Cutting planes from counting electrons and coupling spins: the π and unpaired electrons of Si₄²⁺ as a rhombus with sides of 2.30 Å and an angle of 85° at atoms 1 and 3

Si₄²⁺, as a rhombus with sides of 2.30 Å and an angle of 85° at atoms 1 and 3. We keep 4 electrons in 6 delocalized ROHF/6-31G* orbitals of the triplet, named by their main parts, and freeze the other 50. Filled in the mean field: 1 = p(Si1) + p(Si2) + p(Si3) + p(Si4). Half filled: 2 = sp(Si1) + sp(Si3), 3 = sp(Si1) − sp(Si3). Empty: 4 = π*(Si1–Si2) + π*(Si2–Si3), 5 = p(Si2) − p(Si4), 6 = π*(Si1–Si2) − π*(Si2–Si3).

H = Σ h_pq E_pq + ½ Σ (pq|rs)(E_pq E_rs − δ_qr E_ps), where E_pq = a_p†a_q + b_p†b_q, and a and b annihilate up and down electrons. Our bounds are for this finite model, defined by these rounded integrals, with h_pq = h_qp, (pq|rs) = (qp|rs) = (rs|pq) and all others zero. All energies are in millihartree.
h11 = −1359, h22 = −1387, h33 = −1297, h44 = −1259, h55 = −1174, h66 = −1104, h16 = −35
(11|11) = 249, (11|22) = 221, (11|33) = 214, (11|44) = 233, (11|55) = 240, (11|66) = 234, (22|22) = 264, (22|33) = 269, (22|44) = 241, (22|55) = 198, (22|66) = 224, (33|33) = 282, (33|44) = 244, (33|55) = 188, (33|66) = 222, (44|44) = 264, (44|55) = 195, (44|66) = 233, (55|55) = 270, (55|66) = 231, (66|66) = 236
(12|12) = 7, (13|13) = 5, (14|14) = 57, (15|15) = 59, (16|16) = 32, (23|23) = 120, (24|24) = 18, (25|25) = 2, (26|26) = 13, (34|34) = 16, (35|35) = 2, (36|36) = 13, (45|45) = 2, (46|46) = 67, (56|56) = 58
(11|16) = −3, (22|16) = 19, (33|16) = 25, (44|16) = 32, (55|16) = −35, (66|16) = 1
(12|26) = 6, (12|34) = 9, (13|24) = 8, (13|36) = 6, (14|23) = 62, (14|46) = 59, (15|56) = −56, (23|46) = 73, (24|36) = 14, (26|34) = 14

How far can a lower bound on the energy E of the lowest triplet be raised by linear inequalities that can be derived by hand, with no new matrix conditions? The variational 2-RDM (two-electron reduced density matrix) lower bound, or bootstrap, is a semidefinite program. Its unknowns are the one- and two-body moments (expectation values), and it minimizes ⟨H⟩ under conditions that the true state meets. The moments that it finds, the minimizer, need not be those of any state. They can be taken real, and averaged over spin rotations and the changes of orbitals' signs that leave H unchanged. For an open shell, averaging over rotations makes the program smaller but the bound weaker. We start with the sum rules ⟨N⟩ = 4, ⟨E_pq N⟩ = 4⟨E_pq⟩ and ⟨S²⟩ = 2, and with ⟨O†O⟩ ≥ 0 for every O that removes two electrons (the P condition), adds two (Q) or moves one (G). At each step we try several further conditions, and keep the cheapest that gains at least three quarters as much as the best.

For orbital 1, say, n1 = E11, m1 = 2 − n1, q1 = n1 − 1, S1 is its spin, and z1, s1 and d1 project on zero, single and double occupation. A configuration lists the number of electrons in each orbital. The upper bound comes from a trial state, here the lowest triplet eigenvector, at −4170.856. Its main configurations, with their weights rounded down, are 211000 88.3%, 120100 4.4%, 011200 3.2%, 011020 2.6%, 102100 1.0%, 111001 0.16%. Numbers are computed in floating point unless they are called proved. Proved bounds are rounded outwards. Unproved energies and gains can be off by 1 in their last digit, as we round them so that they add up. Working uses the printed numbers, an expectation value given without working uses the unrounded moments, and a 0 may be a small number rounded.

Step 1. P, Q and G give −4181.140, which leaves a gap of 10.284. We show a few of the moments, rounded, in units of 10⁻⁴. We mostly pick ones that differ a lot from the trial state's, or that a test below depends on.
moment | meaning | trial state | minimizer
q2 | excess electrons in orbital 2 | 340 | 2452
s2 | orbital 2 singly occupied | 9435 | 6773
z1 | orbital 1 empty | 594 | 718
S1·S2 | spin correlation of orbital 1 and orbital 2 | −12 | 523
S1·S3 | spin correlation of orbital 1 and orbital 3 | 0 | 685
S3·S5 | spin correlation of orbital 3 and orbital 5 | 0 | 201
E41E32 | electrons from orbital 1 to orbital 4 and from orbital 2 to orbital 3 | −4 | −2137
Against the trial state, the minimizer changes the terms of H that move no electrons by +26.68. Among the others, it saves most on moving two electrons from orbitals 1 and 2 to orbitals 3 and 4 (−24.44), then a pair from orbital 2 to orbital 3 (−17.04).

To find the numbered tests, we scan thousands of simple inequalities at the minimizer, and pick a few that it breaks, favouring short ones with a large estimated gain.

(1) The spin of orbital 3 can couple to orbital 1 only while that holds one electron, and S1·S3 is −¾ in a singlet and ¼ in a triplet. So S1·S3 ≤ ¼ s1.
⟨¼ s1 − S1·S3⟩ = ¼(1651) − 685 ≈ −272, which is impossible. The trial state gives 143. Mixing in 272/415 ≈ 66% of the trial state would repair it, so alone it can close at most that much of the gap.

(2) While orbital 2 holds one electron, the other orbitals have spin ½ or 3/2, to make 1 in all. Then S2·S = ½(S² + S2² − (S − S2)²) is 1 or −½. So S2·S ≤ s2.
⟨S2·S⟩ = ⟨¾ s2 + S1·S2 + S2·S3 + S2·S4 + S2·S5 + S2·S6⟩ = ¾(6773) + 523 + 1672 + 411 + 136 + 15 ≈ 7837
⟨s2 − S2·S⟩ = 6773 − 7837 = −1064, which is impossible. The trial state gives 16.2.

(3) An odd number of electrons in orbital 3 leaves a net spin. With Y = q3 and T = S3 − 2 S5, Y + 2Tz is odd, so its square is at least 1, and averaging over rotations gives 3Y² + 4T² ≥ 3.
⟨Y²⟩ = ⟨1 − s3⟩ = 10000 − 7328 = 2672
⟨T²⟩ = ⟨¾ s3 + 3 s5 − 4 S3·S5⟩ = ¾(7328) + 3(32) − 4(201) = 4788
⟨3Y² + 4T² − 3⟩ = 3(2672) + 4(4788) − 30000 = −2832, which is impossible. The trial state gives 0.

A condition's cost is its number of Lagrange multipliers: one for an equation or inequality, and r(r + 1)/2 for each spin block with r rows, which makes 2034 for P, Q and G. Its gain is the rise in the bound when we add it and solve again.
condition | cost | gain
(1) alone | 1 | 0.996
(2) alone | 1 | 3.568
(3) alone | 1 | 0.543
(2) for every choice of orbitals | 6 | 4.993
(1) for every choice of orbitals | 30 | 2.297
(3) for every choice of orbitals | 30 | 0.543
We keep (2) for every choice of orbitals, and the gap falls to 5.291.

Step 2.
moment | meaning | trial state | minimizer
q2 | excess electrons in orbital 2 | 340 | 1030
m1n4 | holes in orbital 1 times electrons in orbital 4 | 1862 | 2769
q2q3 | excess electrons in orbital 2 times excess electrons in orbital 3 | −565 | −984
S4·S5 | spin correlation of orbital 4 and orbital 5 | 0 | 68
E41E32 | electrons from orbital 1 to orbital 4 and from orbital 2 to orbital 3 | −4 | −1047

(4) W = S5·S6 − 3 S4·S5 vanishes unless orbital 5 has an unpaired electron. If only orbital 6 has one too, W ≥ −¾, and if only 4 has, W ≥ −¾. If both have, W is −½ in the quartet and ½ ± ½√13 in the doublets. So, rounding down, W ≥ −(11/8) s5.
⟨(11/8) s5 + S5·S6 − 3 S4·S5⟩ = (11/8)(30) + 3 − 3(68) ≈ −160, which is impossible. The trial state gives 0.

(5) An odd number of electrons in orbitals 1 and 6 leaves a net spin. With Y = m1 + 2 q2 + 2 q3 + n6 − 1 and T = S1 + S6, Y + 2Tz is odd, so 3Y² + 4T² ≥ 3.
⟨Y²⟩ = ⟨9 − m1 − 4 q2 − 4 q3 − n6 + 2 z1 − 4 s2 − 4 s3 + 2 d6 + 4 m1q2 + 4 m1q3 + 2 m1n6 + 8 q2q3 + 4 q2n6 + 4 q3n6⟩ = 90000 − 2564 − 4(1030) − 4(−782) − 94 + 2(554) − 4(8787) − 4(9095) + 2(13) + 4(752) + 4(−1083) + 2(172) + 8(−984) + 4(−25) + 4(−36) = 6860
⟨T²⟩ = ⟨¾ s1 + ¾ s6 + 2 S1·S6⟩ = ¾(1456) + ¾(67) + 2(−12) ≈ 1118
⟨3Y² + 4T² − 3⟩ = 3(6860) + 4(1118) − 30000 = −4948, which is impossible. The trial state gives 278.

(6) X = m1 + q2 + q3 − n4 takes integer values, so X² ≥ X.
⟨X⟩ = ⟨m1 + q2 + q3 − n4⟩ = 2564 + 1030 + (−782) − 1658 = 1154
⟨X²⟩ = ⟨2 + m1 + n4 + 2 z1 − s2 − s3 + 2 d4 + 2 m1q2 + 2 m1q3 − 2 m1n4 + 2 q2q3 − 2 q2n4 − 2 q3n4⟩ = 20000 + 2564 + 1658 + 2(554) − 8787 − 9095 + 2(419) + 2(752) + 2(−1083) − 2(2769) + 2(−984) − 2(1030) − 2(−1132) = 322
⟨½X(X − 1)⟩ = ½(322) − ½(1154) = −416, which is impossible. The trial state gives 264. So alone it can close at most 416/680 ≈ 61% of the gap.

condition | cost | gain
(4) alone | 1 | 0.149
(5) alone | 1 | 0.560
(6) alone | 1 | 0.373
(1) alone | 1 | 0.000
(1) for every choice of orbitals | 30 | 0.208
(4) for every choice of orbitals | 120 | 0.206
The last addition has cut the gain of (1) from 0.996 to 0.000. We keep (5) alone, and the gap falls to 4.731.

Step 3.
moment | meaning | trial state | minimizer
q2 | excess electrons in orbital 2 | 340 | 1152
n4n5 | electrons in orbital 4 times electrons in orbital 5 | 0 | 235
S2·S5 | spin correlation of orbital 2 and orbital 5 | 0 | −76
S4·S5 | spin correlation of orbital 4 and orbital 5 | 0 | 59
E41E32 | electrons from orbital 1 to orbital 4 and from orbital 2 to orbital 3 | −4 | −993

(7) An orbital that is empty or doubly occupied acts as a spin ½ (Anderson's pseudospin), which adding a pair flips. W = ¼[(n4 − 1)(n5 − 1) + (E45² + E54²)] is a product of the pseudospins of orbitals 4 and 5. It is ¼ or −¾ if neither is singly occupied, and otherwise 0. So W ≤ ¼(1 − s4).
⟨¼(1 − s4) − W⟩ = ⟨¼ n5 + ½ d4 − ¼ n4n5 − ½ E54²⟩ = ¼(501) + ½(411) − ¼(235) − ½(603) = −29.5, which is impossible. The trial state gives 1.6.

(8) The spin of orbital 5 can't pair fully with orbitals 2 and 3 at once. They have spin j ≤ 1, and its product with a spin ½ is at least −(j + 1)/2. So S5·(S2 + S3) ≥ −s5.
⟨s5 + S2·S5 + S3·S5⟩ = 15 + (−76) + 6 = −55, which is impossible. The trial state gives 0.

(9) An odd number of electrons in orbital 4 leaves a net spin. With Y = n4 − 1 and T = S4 − 2 S5, Y + 2Tz is odd, so 3Y² + 4T² ≥ 3.
⟨Y²⟩ = ⟨1 − n4 + 2 d4⟩ = 10000 − 1602 + 2(411) = 9220
⟨T²⟩ = ⟨¾ s4 + 3 s5 − 4 S4·S5⟩ = ¾(780) + 3(15) − 4(59) = 394
⟨3Y² + 4T² − 3⟩ = 3(9220) + 4(394) − 30000 = −764, which is impossible. The trial state gives 0.

A triangle inequality says that the probabilities of an occupation pattern on three spin orbitals and of its opposite have a nonnegative sum.
condition | cost | gain
(7) alone | 1 | 0.050
(8) alone | 1 | 0.175
(9) alone | 1 | 0.146
(6) alone | 1 | 0.000
(7), (8) and (9) | 3 | 0.180
(7) for every choice of orbitals | 30 | 0.054
(9) for every choice of orbitals | 30 | 0.154
(1) for every choice of orbitals | 30 | 0.250
(8) for every choice of orbitals | 60 | 0.175
all triangle inequalities | 440 | 0.312
We keep (1) for every choice of orbitals, and the gap falls to 4.481.

Step 4.
moment | meaning | trial state | minimizer
q2 | excess electrons in orbital 2 | 340 | 953
q3 | excess electrons in orbital 3 | −340 | −650
q2n5 | excess electrons in orbital 2 times electrons in orbital 5 | 0 | −488
S1·S3 | spin correlation of orbital 1 and orbital 3 | 0 | 266
E41E32 | electrons from orbital 1 to orbital 4 and from orbital 2 to orbital 3 | −4 | −813
Against the trial state, the minimizer changes the terms of H that move no electrons by +6.84. Among the others, it saves most on moving two electrons from orbitals 1 and 2 to orbitals 3 and 4 (−10.25).

(10) Let T = S3 + S4, the spin of orbitals 3 and 4, and R = S − T. They must couple to spin 1, so T·S = ½(S² + T² − R²) is 0 if T² = 0, and otherwise has these ranges: T² = ¾, −½ to 1; T² = 2, −1 to 2. So 4 T² − 3 T·S ≥ 0.
⟨T²⟩ = ⟨¾ s3 + ¾ s4 + 2 S3·S4⟩ = ¾(9226) + ¾(739) + 2(−164) ≈ 7146
⟨T·R⟩ = ⟨S1·S3 + S2·S3 + S3·S5 + S3·S6 + S1·S4 + S2·S4 + S4·S5 + S4·S6⟩ = 266 + 2192 + 1 + 11 + 104 + 32 + 1 + (−12) = 2595
With T·S = T² + T·R, ⟨4 T² − 3 T·S⟩ = ⟨T² − 3 T·R⟩ = 7146 − 3(2595) = −639, which is impossible. The trial state gives 0.1.

(11) X = q2 + n5, the electrons in orbitals 2 and 5 less 1, takes integer values, so X² ≥ X.
⟨X⟩ = ⟨q2 + n5⟩ = 953 + 490 = 1443
⟨X²⟩ = ⟨1 + n5 − s2 + 2 d5 + 2 q2n5⟩ = 10000 + 490 − 8844 + 2(243) + 2(−488) = 1156
⟨½X(X − 1)⟩ = ½(1156) − ½(1443) = −143.5, which is impossible. The trial state gives 373. So alone it can close at most 143.5/516.5 ≈ 28% of the gap.

(12) W = ¼[(n3 − 1)(n5 − 1) + (E35² + E53²)] is a product of the pseudospins of orbitals 3 and 5. It is ¼ or −¾ if neither is singly occupied, and otherwise 0. So W ≤ ¼(1 − s3).
⟨¼(1 − s3) − W⟩ = ⟨¼ + ¼ q3 − ¼ s3 − ¼ q3n5 − ½ E53²⟩ = 2500 + ¼(−650) − ¼(9226) − ¼(189) − ½(23) = −27.75, which is impossible. The trial state gives 56. So alone it can close at most 27.75/83.75 ≈ 33% of the gap.

condition | cost | gain
(10) alone | 1 | 0.245
(11) alone | 1 | 0.078
(12) alone | 1 | 0.024
(10), (11) and (12) | 3 | 0.295
(7), (8) and (9) | 3 | 0.028
(10) for every choice of orbitals | 15 | 0.245
(11) for every choice of orbitals | 15 | 0.079
(12) for every choice of orbitals | 30 | 0.081
all triangle inequalities | 440 | 0.168
We keep (10) alone, and the gap falls to 4.236.

Step 5.
moment | meaning | trial state | minimizer
q2 | excess electrons in orbital 2 | 340 | 943
m1n4 | holes in orbital 1 times electrons in orbital 4 | 1862 | 2489
m1n5 | holes in orbital 1 times electrons in orbital 5 | 1042 | 867
S1·S3 | spin correlation of orbital 1 and orbital 3 | 0 | 216
E41E32 | electrons from orbital 1 to orbital 4 and from orbital 2 to orbital 3 | −4 | −753

(13) Let F be the part of H on orbitals 1 and 5, with the mean field of electrons outside (1 in orbital 2, 1 in orbital 3), which makes h11 = −930, h55 = −790 and h15 = 0.
Diagonalizing it for each number of electrons and spin that can occur there, and rounding down to eighths, shows that F is at least: (0, 0) 0, (1, ½) −930, (2, 0) −1622.25, (2, 1) −1539, (3, ½) −1980, (4, 0) −2079.
With X = n1 + n5 − 2 and T = S1 + S5, it follows that F ≥ L = −1622.25 − 525 X + 143 X² + 32 T². This is a subsystem constraint.
As plain numbers, the minimizer has ⟨F⟩ = −1478.59, ⟨X⟩ = −0.195, ⟨X²⟩ = 0.2672 and ⟨T²⟩ = 0.1044, so ⟨F − L⟩ = −1478.59 + 1622.25 + 525(−0.195) − 143(0.2672) − 32(0.1044) ≈ −0.27, which is impossible. The trial state gives 0.19. So alone it can close at most 0.27/0.46 ≈ 59% of the gap.

(14) An odd number of electrons in orbitals 4, 5 and 6 leaves a net spin. With Y = 2 m1 − n4 − n5 − n6 − 1 and T = S4 + S5 + S6, Y + 2Tz is odd, so 3Y² + 4T² ≥ 3.
⟨Y²⟩ = ⟨1 + 3 n4 + 3 n5 + 3 n6 + 8 z1 + 2 d4 + 2 d5 + 2 d6 − 4 m1n4 − 4 m1n5 − 4 m1n6 + 2 n4n5 + 2 n4n6 + 2 n5n6⟩ = 10000 + 3(1527) + 3(473) + 3(106) + 8(523) + 2(404) + 2(232) + 2(20) − 4(2489) − 4(867) − 4(195) + 2(179) + 2(113) + 2(6) = 8206
⟨T²⟩ = ⟨¾ s4 + ¾ s5 + ¾ s6 + 2 S4·S5 + 2 S4·S6 + 2 S5·S6⟩ = ¾(719) + ¾(8) + ¾(66) + 2(2) + 2(−25) + 2(−3) ≈ 543
⟨3Y² + 4T² − 3⟩ = 3(8206) + 4(543) − 30000 = −3210, which is impossible. The trial state gives 78.

condition | cost | gain
(13) alone | 1 | 0.003
(14) alone | 1 | 0.356
(13) and (14) | 2 | 0.357
(12) for every choice of orbitals | 30 | 0.061
all triangle inequalities | 440 | 0.102
We keep (14) alone, and the gap falls to 3.880.

Erdahl's T1 condition is ⟨O†O + OO†⟩ ≥ 0 for any sum O of products of three annihilators. The three-body terms cancel. T2 is like T1, but for products of a creator followed by two annihilators. T2′ extends T2 by letting each of its two squares add its own single annihilators, on any of the same orbitals, to O.
These five additions cost 39, and close 62% of the gap. Leaving out each addition in turn would lose 2.047, 0.000, 0.206, 0.177 and 0.356. So (5) could now be dropped. For comparison, P, Q and G would leave 5.210 with all of T1 at a cost of 2695, or 3.397 with all of T2′ at a cost of 30201. On top of all of T2′, our inequalities would still gain 2.507, so it doesn't imply them all.

For the member of the multiplet with Sz = S, which S₊ annihilates, instead of the average over rotations, P, Q and G alone would cost 5772 and leave an energy gap of 0.036.

For the conditions that we kept, the Lagrange multipliers write H as a constant plus terms with nonnegative expectation values (a sum-of-squares certificate, too long to print). Rounding them and the trial state, checking in exact arithmetic and rounding the result outwards proves −4174.736 ≤ E ≤ −4170.856.
Evaluating the certificate in the trial state shows where the remaining gap is, rounded so as to add up: 1.616 in P, 0.139 in Q, 2.017 in G, 0.082 in (2) for every choice of orbitals and 0.026 in (14). The other conditions have under 0.001 each.